Choosing N-representability conditions beyond P, Q and G: 8 electrons in 7 orbitals of [O=CH···H···AlH₂]⁻ with H1 1.11 Å from C and 2.84 Å from Al

The reacting complex [O=CH···H···AlH₂]⁻, with H1 1.11 Å from C and 2.84 Å from Al, in a straight line. It lies in the xy plane. Bond lengths in Å: Al–H7 1.55. We keep 8 electrons in 7 localized RHF/6-31G orbitals, and freeze the other 24. Filled in the mean field: 1 = σ(Al–H7), 2 = sp(Al), 3 = p(O), 4 = σ(H1–C). Empty: 5 = pz(Al), 6 = σ*(Al–H7), 7 = σ*(H1–C).

H = Σ h_pq E_pq + ½ Σ (pq|rs)(E_pq E_rs − δ_qr E_ps), where E_pq = a_p†a_q + b_p†b_q, and a and b annihilate up and down electrons. Our bounds are for this finite model, defined by these rounded integrals, with h_pq = h_qp, (pq|rs) = (qp|rs) = (rs|pq) and all others zero. Repulsion integrals under 4 were replaced by their mean field. All energies are in millihartree.
h11 = −1727, h22 = −1572, h33 = −2216, h44 = −2567, h55 = −1312, h66 = −1169, h77 = −1640, h12 = −93, h13 = −1, h14 = 2, h16 = 53, h17 = 35, h23 = 23, h24 = −15, h26 = −63, h27 = −92, h34 = −83, h37 = 19, h46 = −9, h47 = 20, h67 = 35
(11|11) = 534, (11|22) = 235, (11|33) = 101, (11|44) = 129, (11|55) = 271, (11|66) = 447, (11|77) = 140, (22|22) = 341, (22|33) = 140, (22|44) = 217, (22|55) = 280, (22|66) = 259, (22|77) = 235, (33|33) = 758, (33|44) = 309, (33|55) = 110, (33|66) = 106, (33|77) = 308, (44|44) = 707, (44|55) = 153, (44|66) = 144, (44|77) = 635, (55|55) = 312, (55|66) = 278, (55|77) = 166, (66|66) = 415, (66|77) = 157, (77|77) = 631
(12|12) = 8, (15|15) = 16, (16|16) = 112, (24|24) = 4, (25|25) = 44, (26|26) = 25, (27|27) = 15, (34|34) = 4, (37|37) = 17, (47|47) = 155, (56|56) = 21
(11|12) = 12, (11|14) = 4, (11|16) = −120, (11|17) = 7, (11|26) = 43, (11|27) = −22, (11|37) = −5, (11|47) = 14, (11|67) = −6, (22|12) = 10, (22|16) = 25, (22|17) = −5, (22|24) = 7, (22|27) = −18, (22|34) = −5, (22|37) = −12, (22|47) = 33, (33|16) = 4, (33|17) = −5, (33|24) = −8, (33|27) = 25, (33|34) = 17, (33|37) = 68, (33|47) = −48, (44|16) = 10, (44|17) = −12, (44|23) = −6, (44|24) = −15, (44|26) = −8, (44|27) = 62, (44|34) = −10, (44|37) = −36, (44|46) = 9, (44|47) = −17, (55|12) = 13, (55|16) = 23, (55|26) = 13, (55|27) = −24, (55|37) = −7, (55|47) = 19, (66|12) = 9, (66|16) = −89, (66|17) = 5, (66|26) = 28, (66|27) = −23, (66|37) = −6, (66|47) = 17, (66|67) = −4, (77|16) = 12, (77|17) = −12, (77|23) = −7, (77|24) = −5, (77|26) = −7, (77|27) = 59, (77|34) = −12, (77|37) = −37, (77|46) = 7, (77|47) = 29
(12|16) = 8, (12|26) = 11, (15|25) = 14, (15|56) = 17, (16|26) = −9, (24|47) = 21, (25|56) = 16, (25|57) = −8, (26|67) = −5, (27|37) = −4, (34|47) = −17, (37|47) = −12

How cheaply can we bound the energy E of the lowest singlet to within 0.4? The variational 2-RDM (two-electron reduced density matrix) lower bound, or bootstrap, is a semidefinite program. Its unknowns are the one- and two-body moments (expectation values), and it minimizes ⟨H⟩ under conditions that the true state meets. The moments that it finds, the minimizer, need not be those of any state. They can be taken real, and averaged over spin rotations and the changes of orbitals' signs that leave H unchanged. We start with the sum rules ⟨N⟩ = 8, ⟨E_pq N⟩ = 8⟨E_pq⟩ and ⟨S²⟩ = 0, and with ⟨O†O⟩ ≥ 0 for every O that removes two electrons (the P condition), adds two (Q) or moves one (G). At each step we try further conditions, going on to larger ones, up to a limit, if none gains much. We shortlist them by their results, and from that list keep the cheapest that meets the target, or else the cheapest that gains at least two thirds as much as the best.

For orbital 1, say, α1 = a1†a1, β1 = b1†b1, α1′ = 1 − α1, n1 = E11, and m1 = 2 − n1. A configuration lists the number of electrons in each orbital. The upper bound comes from a truncated configuration-interaction (CI) trial state, here multireference CISD (up to two electrons moved from 2222000 or 2022200), at −9365.387. Its main configurations, with their weights rounded down, are 2222000 95.3%, 2022200 2.8%, 0222020 0.91%, 2220002 0.67%, 1122020 0.06%, 2022020 0.04%. We build several such states with the help of full CI, which is affordable here, and pick one with a small error. Full CI also guides the search, by showing how much is left to gain. Numbers are computed in floating point unless they are called proved. Proved bounds are rounded outwards. Unproved energies and gains can be off by 1 in their last digit, as we round them so that they add up. Working uses the printed numbers, an expectation value given without working uses the unrounded moments, and a 0 may be a small number rounded.

Step 1. P, Q and G give −9367.676, which leaves a gap of 2.289. We show a few of the moments, rounded, in units of 10⁻⁴. We mostly pick ones that differ a lot from the trial state's, or that a test below depends on.
moment | meaning | trial state | minimizer
m1m2 | holes in σ(Al–H7) times holes in sp(Al) | 20 | 312
m1n5 | holes in σ(Al–H7) times electrons in pz(Al) | 22 | 305
m1n6 | holes in σ(Al–H7) times electrons in σ*(Al–H7) | 391 | 479
m2n7 | holes in sp(Al) times electrons in σ*(H1–C) | 12 | 200
n5n7 | electrons in pz(Al) times electrons in σ*(H1–C) | 10 | 200
E52² | a pair from sp(Al) to pz(Al) | −3338 | −3494
E61² | a pair from σ(Al–H7) to σ*(Al–H7) | −1923 | −2113
Against the trial state, the minimizer changes the terms of H that move no electrons by +3.98. Among the others, it saves most on moving a pair from σ(Al–H7) to σ*(Al–H7) (−2.13), then a pair from sp(Al) to pz(Al) (−0.69).
With K = n5 + n6 + n7 electrons excited, ⟨K(K − 1)⟩/⟨K⟩ would be 1 for double excitations alone. It is 1.04 in the trial state and 1.84 in the minimizer, whose excitations come in larger bunches.

Erdahl's T2 condition is ⟨O†O + OO†⟩ ≥ 0 for any sum O of products of a creator followed by two annihilators. The three-body terms cancel. The negative eigenvalues of the whole T2 matrix, over spin orbitals, add up to −3841 in those units, with most weight on products of the orbitals 2†16 (9%), 5†47 (6%), 2†15 (5%) and 5†25 (4%).

To find the numbered tests, we scan thousands of simple inequalities at the minimizer, and pick a few that it breaks, favouring short ones with a large estimated gain.

T1 is like T2, but for products of three annihilators.
(1) This tests the amplitude for moving an electron from sp(Al) to σ*(Al–H7) with the T1 operators u = a1b5a6, v = a1a2b5 and w = b1a5a6, writing (u,v) for ⟨u†v + vu†⟩.
(u,u) = ⟨α1β5α6 + α1′β5′α6′⟩ = ⟨α1′ − α1′β5 − α1′α6 + β5α6⟩ = 122 − 76 − 120 + 50 = −24, which is already impossible
(v,v) = ⟨α1α2β5 + α1′α2′β5′⟩ = ⟨β5 + α1′α2′ − α1′β5 − α2′β5⟩ = 360 + 76 − 76 − 342 = 18
(w,w) = ⟨β1α5α6 + β1′α5′α6′⟩ = ⟨β1′ − β1′α5 − β1′α6 + α5α6⟩ = 122 − 76 − 120 + 50 = −24, which is already impossible
(u,v) = ⟨a6†a2α1′ − a6†a2β5⟩ = 4 − (−17) = 21
(u,w) = ⟨−a1†b5†b1a5⟩ = 0
(v,w) = 0
For O = 2u − v + w, (O,O) = 4(−24) + 18 + (−24) − 4(21) + 4(0) − 2(0) = −186, which is impossible. The trial state gives 1.7.

(2) X = α5 + α6 − α1′ takes integer values, so X(X − 1) ≥ 0.
⟨½X(X − 1)⟩ = ⟨α1′ − α1′α5 − α1′α6 + α5α6⟩ = 122 − 76 − 120 + 50 = −24, which is impossible. The trial state gives 0.1.

Braces limit O to some orbitals. Three sets in braces give the orbitals for each of O's three factors. Doublet or quartet limits O to that spin. We can ask that a few orbitals have a positive reduced density matrix, with only the electron numbers and spins that the other orbitals can complete. Its higher moments are new unknowns, shared with any other condition on those orbitals.
A condition's cost is its number of Lagrange multipliers: one for an equation or inequality, and r(r + 1)/2 for each spin block with r rows, which makes 3724 for P, Q and G. Its least eigenvalue is that of its matrix at the current minimizer, in the moments' units, with a row for each distinct product of operators. Its gain is the rise in the bound when we add it and solve again. A density matrix has a row for each allowed state. Higher moments are chosen to make the least eigenvalue as large as possible, even where kept conditions share them.
To search for good orbitals for a type of condition, we estimate the gains of many choices, solve with up to three of the most promising, and list the best. Other candidates may just take the orbitals of a numbered test. In all we solve with 15 conditions, and list 8.
condition | cost | least eigenvalue | gain
(1) alone | 1 | – | 0.398
(1) with any coefficients | 6 | −33 | 0.472
(2) for every choice of orbitals | 35 | – | 0.310
quartet T2 on {1,2,6} | 45 | −45 | 0.773
density matrix of {1,2,6} | 105 | −3.9 | 1.443
T2 on {1,2}†{1,2}{1,6} | 126 | −44 | 0.759
quartet T2 on {1,2,5}†{1,5,6}{2,5,6} | 171 | −50 | 1.142
density matrices of {1,2,5} and {1,2,6} | 210 | −6.8 | 1.466
We keep the density matrix of {1,2,6}, and the gap falls to 0.846.

Step 2.
moment | meaning | trial state | minimizer
m1n5 | holes in σ(Al–H7) times electrons in pz(Al) | 22 | 56
m2n7 | holes in sp(Al) times electrons in σ*(H1–C) | 12 | 186
m4n5 | holes in σ(H1–C) times electrons in pz(Al) | 13 | 189
n5n7 | electrons in pz(Al) times electrons in σ*(H1–C) | 10 | 198
E61² | a pair from σ(Al–H7) to σ*(Al–H7) | −1923 | −1988
⟨K(K − 1)⟩/⟨K⟩ is 1.52, against 1.04 in the trial state.

The negative eigenvalues of T1 add up to −469, led by 247 (12%), 156 (10%), 126 (9%) and 457 (8%). Those of T2 add up to −1995, led by 5†27 (6%), 5†25 (5%), 2†45 (4%) and 2†25 (4%).

(3) This tests the amplitude for moving an electron from σ(Al–H7) to sp(Al) with the T1 operators u = a1a5a6 and v = a2a5a6.
(u,u) = ⟨α1α5α6 + α1′α5′α6′⟩ = ⟨α1′ − α1′α5 − α1′α6 + α5α6⟩ = 110 − 15 − 105 + 6 = −4, which is already impossible
(v,v) = ⟨α2α5α6 + α2′α5′α6′⟩ = ⟨α2′ − α2′α5 − α2′α6 + α5α6⟩ = 325 − 312 − 16 + 6 = 3
(u,v) = ⟨−a2†a1 + a2†a1α5 + a2†a1α6⟩ = −18 + (−7) + 22 = −3
For O = 3u + v, (O,O) = 9(−4) + 3 + 6(−3) = −51, which is impossible. The trial state gives 0.8.

(4) X = α2′ + α4′ − α7 takes integer values, so X(X − 1) ≥ 0.
⟨½X(X − 1)⟩ = ⟨α7 + α2′α4′ − α2′α7 − α4′α7⟩ = 79 + 40 − 47 − 75 = −3, which is impossible. The trial state gives 1.8.

We solve with 14 conditions, and list 8.
condition | cost | least eigenvalue | gain
(3) alone | 1 | – | 0.047
density matrix of {2,4,7} | 105 | −1.8 | 0.186
T2 on {5,7}†{5}{1,2,4,7} | 172 | −18 | 0.120
density matrices of {1,2,5} and {1,2,6} | 210 | −0.17 | 0.023
T1 on {1,2,5,6} | 220 | −6.4 | 0.147
quartet T2 on {1,2,4,7} | 300 | −15 | 0.214
density matrices of {1,2,7}, {2,4,7} and {2,5,7} | 315 | −3.2 | 0.269
quartet T2 on {1,4,5,7}†{1,4,5,7}{2,4,5,7} | 820 | −16 | 0.193
The last addition has cut the gain of the density matrices of {1,2,5} and {1,2,6} from 1.466 to 0.023. We keep the density matrix of {2,4,7}, and the gap falls to 0.660.

Step 3.
moment | meaning | trial state | minimizer
m1m4 | holes in σ(Al–H7) times holes in σ(H1–C) | 0 | 70
m1n6 | holes in σ(Al–H7) times electrons in σ*(Al–H7) | 391 | 415
m4n6 | holes in σ(H1–C) times electrons in σ*(Al–H7) | 0 | 68
E61² | a pair from σ(Al–H7) to σ*(Al–H7) | −1923 | −1983
E71m2 | an electron from σ(Al–H7) to σ*(H1–C), times holes in sp(Al) | −9 | −149
⟨K(K − 1)⟩/⟨K⟩ is 1.23, against 1.04 in the trial state.

The negative eigenvalues of T2 add up to −1013, led by 1†47 (5%), 7†27 (4%), 1†12 (4%) and 2†16 (4%).

(5) This tests the amplitude for moving two electrons from sp(Al) and σ*(Al–H7) to pz(Al) with the T1 operators u = a1a2b6, v = a1a5b5 and w = a2b6a7.
(u,u) = ⟨α1α2β6 + α1′α2′β6′⟩ = ⟨β6 + α1′α2′ − α1′β6 − α2′β6⟩ = 114 + 6 − 104 − 14 = 2
(v,v) = ⟨α1α5β5 + α1′α5′β5′⟩ = ⟨α1′ − α1′α5 − α1′β5 + α5β5⟩ = 107 − 12 − 12 + 311 = 394
(w,w) = ⟨α2β6α7 + α2′β6′α7′⟩ = ⟨α2′ − α2′β6 − α2′α7 + β6α7⟩ = 318 − 14 − 9 + 17 = 312
(u,v) = ⟨a5†b5†b6a2⟩ = −37
(u,w) = ⟨−a7†a1α2′ + a7†a1β6⟩ = −(−39) + (−3) = 36
(v,w) = 0
For O = 12u + v − w, (O,O) = 144(2) + 394 + 312 + 24(−37) − 24(36) − 2(0) = −758, which is impossible. The trial state gives 326.

We solve with 15 conditions, and list 7.
condition | cost | least eigenvalue | gain
(5) with any coefficients | 6 | −5.2 | 0.055
quartet T2 on {1,2,7} | 45 | −9.6 | 0.068
density matrix of {1,2,7} | 105 | −1.3 | 0.075
density matrices of {1,2,7}, {1,5,7} and {2,5,6} | 315 | −1.3 | 0.140
density matrices of {1,2,7}, {2,4,7} and {2,5,7} | 315 | −1.3 | 0.083
quartet T2 on {1,5,6}†{1,5,6,7}{2,5,6,7} | 465 | −5.0 | 0.137
T2 on {1,7}†{1,2,7}{4,5,7} | 731 | −8.4 | 0.082
We keep the density matrices of {1,2,7}, {1,5,7} and {2,5,6}, and the gap falls to 0.520.

Step 4. The unit is now 10⁻⁵.
moment | meaning | trial state | minimizer
m1m4 | holes in σ(Al–H7) times holes in σ(H1–C) | 0 | 349
m1n5 | holes in σ(Al–H7) times electrons in pz(Al) | 220 | 381
m1n6 | holes in σ(Al–H7) times electrons in σ*(Al–H7) | 3909 | 4095
m4n6 | holes in σ(H1–C) times electrons in σ*(Al–H7) | 1 | 314
E61² | a pair from σ(Al–H7) to σ*(Al–H7) | −19232 | −19728
Against the trial state, the minimizer changes the terms of H that move no electrons by +1.50. Among the others, it saves most on moving a pair from σ(Al–H7) to σ*(Al–H7) (−0.56), then a pair from σ(H1–C) to σ*(H1–C) (−0.52).

The negative eigenvalues of T1 add up to −1909, led by 247 (15%), 156 (15%), 125 (9%) and 467 (8%). Those of T2 add up to −6351, led by 1†47 (6%), 2†16 (5%), 7†16 (3%) and 2†47 (3%).

(6) X = α5 + β6 − α1′ takes integer values, so X(X − 1) ≥ 0.
⟨½X(X − 1)⟩ = ⟨α1′ − α1′α5 − α1′β6 + α5β6⟩ = 1054 − 98 − 1022 + 53 = −13, which is impossible. The trial state gives 3.5.

T2′ extends T2 by letting each of its two squares add its own single annihilators, on any of the same orbitals, to O. Occupation probabilities are only the diagonal of a density matrix: each pattern of up and down electrons on the orbitals gets a nonnegative probability.
We solve with 29 conditions, and list 12.
condition | cost | least eigenvalue | gain
occupation probabilities of {1,2,5} | 36 | 0.38 | 0.000
(6) for every choice of orbitals | 105 | – | 0.016
density matrix of {1,2,5} | 105 | −2.1 | 0.026
quartet T2 on {1,2,7}†{1,4,7}{2,4,7} | 171 | −61 | 0.030
density matrices of {1,2,4} and {1,2,5} | 210 | −3.5 | 0.033
quartet T2 on {1,2,4,7} | 300 | −62 | 0.032
quartet T2 on {1,5,6}†{1,5,6,7}{2,5,6,7} | 465 | −21 | 0.023
T1 on {1,6}{1,2,7}{4,5,7} | 587 | −58 | 0.074
T2 on {1,2,4,6,7}†{2,4}{4,7} | 750 | −48 | 0.027
T1 on {2,3,4,5,7} | 875 | −32 | 0.085
quartet T2 on {1,2,4,6,7} | 1275 | −78 | 0.063
T2′ on {1,2,6}†{4,7}{1,2,4,6,7} | 1942 | −68 | 0.042
We keep T1 on {1,6}{1,2,7}{4,5,7}, and the gap falls to 0.446.

Step 5.
moment | meaning | trial state | minimizer
m1m4 | holes in σ(Al–H7) times holes in σ(H1–C) | 0 | 431
m1n6 | holes in σ(Al–H7) times electrons in σ*(Al–H7) | 3909 | 4077
n6n7 | electrons in σ*(Al–H7) times electrons in σ*(H1–C) | 1 | 419
E74² | a pair from σ(H1–C) to σ*(H1–C) | −16564 | −16894
E21E76 | electrons from σ(Al–H7) to sp(Al) and from σ*(Al–H7) to σ*(H1–C) | −22 | −160

The negative eigenvalues of T1 add up to −1183, led by 247 (14%), 156 (12%), 126 (9%) and 457 (8%). Those of T2 add up to −4429, led by 2†16 (7%), 7†16 (4%), 2†47 (4%) and 6†26 (4%).

(7) This tests the amplitude for moving two electrons from σ(Al–H7) and σ*(Al–H7) to sp(Al) and σ*(H1–C) with the T1 operators u = a1a5b6, v = a2a5b7 and w = a2b5a6.
(u,u) = ⟨α1α5β6 + α1′α5′β6′⟩ = ⟨α1′ − α1′α5 − α1′β6 + α5β6⟩ = 1047 − 80 − 1018 + 55 = 4
(v,v) = ⟨α2α5β7 + α2′α5′β7′⟩ = ⟨α2′ − α2′α5 − α2′β7 + α5β7⟩ = 3065 − 2965 − 48 + 41 = 93
(w,w) = ⟨α2β5α6 + α2′β5′α6′⟩ = ⟨α2′ − α2′β5 − α2′α6 + β5α6⟩ = 3065 − 2964 − 140 + 55 = 16
(u,v) = ⟨a2†b7†b6a1⟩ = −53
(u,w) = 0
(v,w) = ⟨−a5†b7†b5a6⟩ = 17
For O = 3u + v − w, (O,O) = 9(4) + 93 + 16 + 6(−53) − 6(0) − 2(17) = −207, which is impossible. The trial state gives 102. Mixing in 207/309 ≈ 67% of the trial state would repair it, so alone it can close at most that much of the gap.

We solve with 11 conditions, and list 5.
condition | cost | least eigenvalue | gain
(7) alone | 1 | – | 0.002
density matrix of {1,6,7} | 105 | −1.9 | 0.024
quartet T2 on {1,3,4,6,7}†{1,6,7}{2,6,7} | 465 | −56 | 0.024
T1 on {2,3,4,5,7} | 875 | −18 | 0.052
quartet T2 on {1,2,4,6,7} | 1275 | −67 | 0.036
We keep T1 on {2,3,4,5,7}, and the gap falls to 0.394.

These five additions cost 1987, and meet the target. Leaving out each addition in turn would lose 0.457, 0.006, 0.101, 0.041 and 0.052. For comparison, P, Q and G would leave 0.388 with all of T1 at a cost of 6958, or 0.254 with all of T2′ at a cost of 74781.

For the conditions that we kept, the Lagrange multipliers write H as a constant plus terms with nonnegative expectation values (a sum-of-squares certificate, too long to print). Rounding them and the trial state, checking in exact arithmetic and rounding the result outwards proves −9365.781 ≤ E ≤ −9365.386.
Evaluating the certificate in the trial state shows where the remaining gap is, rounded so as to add up: 0.051 in P, 0.063 in Q, 0.153 in G, 0.050 in the density matrix of {1,2,6}, 0.012 in the density matrix of {2,4,7}, 0.023 in the density matrices of {1,2,7}, {1,5,7} and {2,5,6}, 0.007 in T1 on {1,6}{1,2,7}{4,5,7} and 0.035 in T1 on {2,3,4,5,7}. Full CI gives −9365.638, so 0.251 of the gap is the trial state's own error.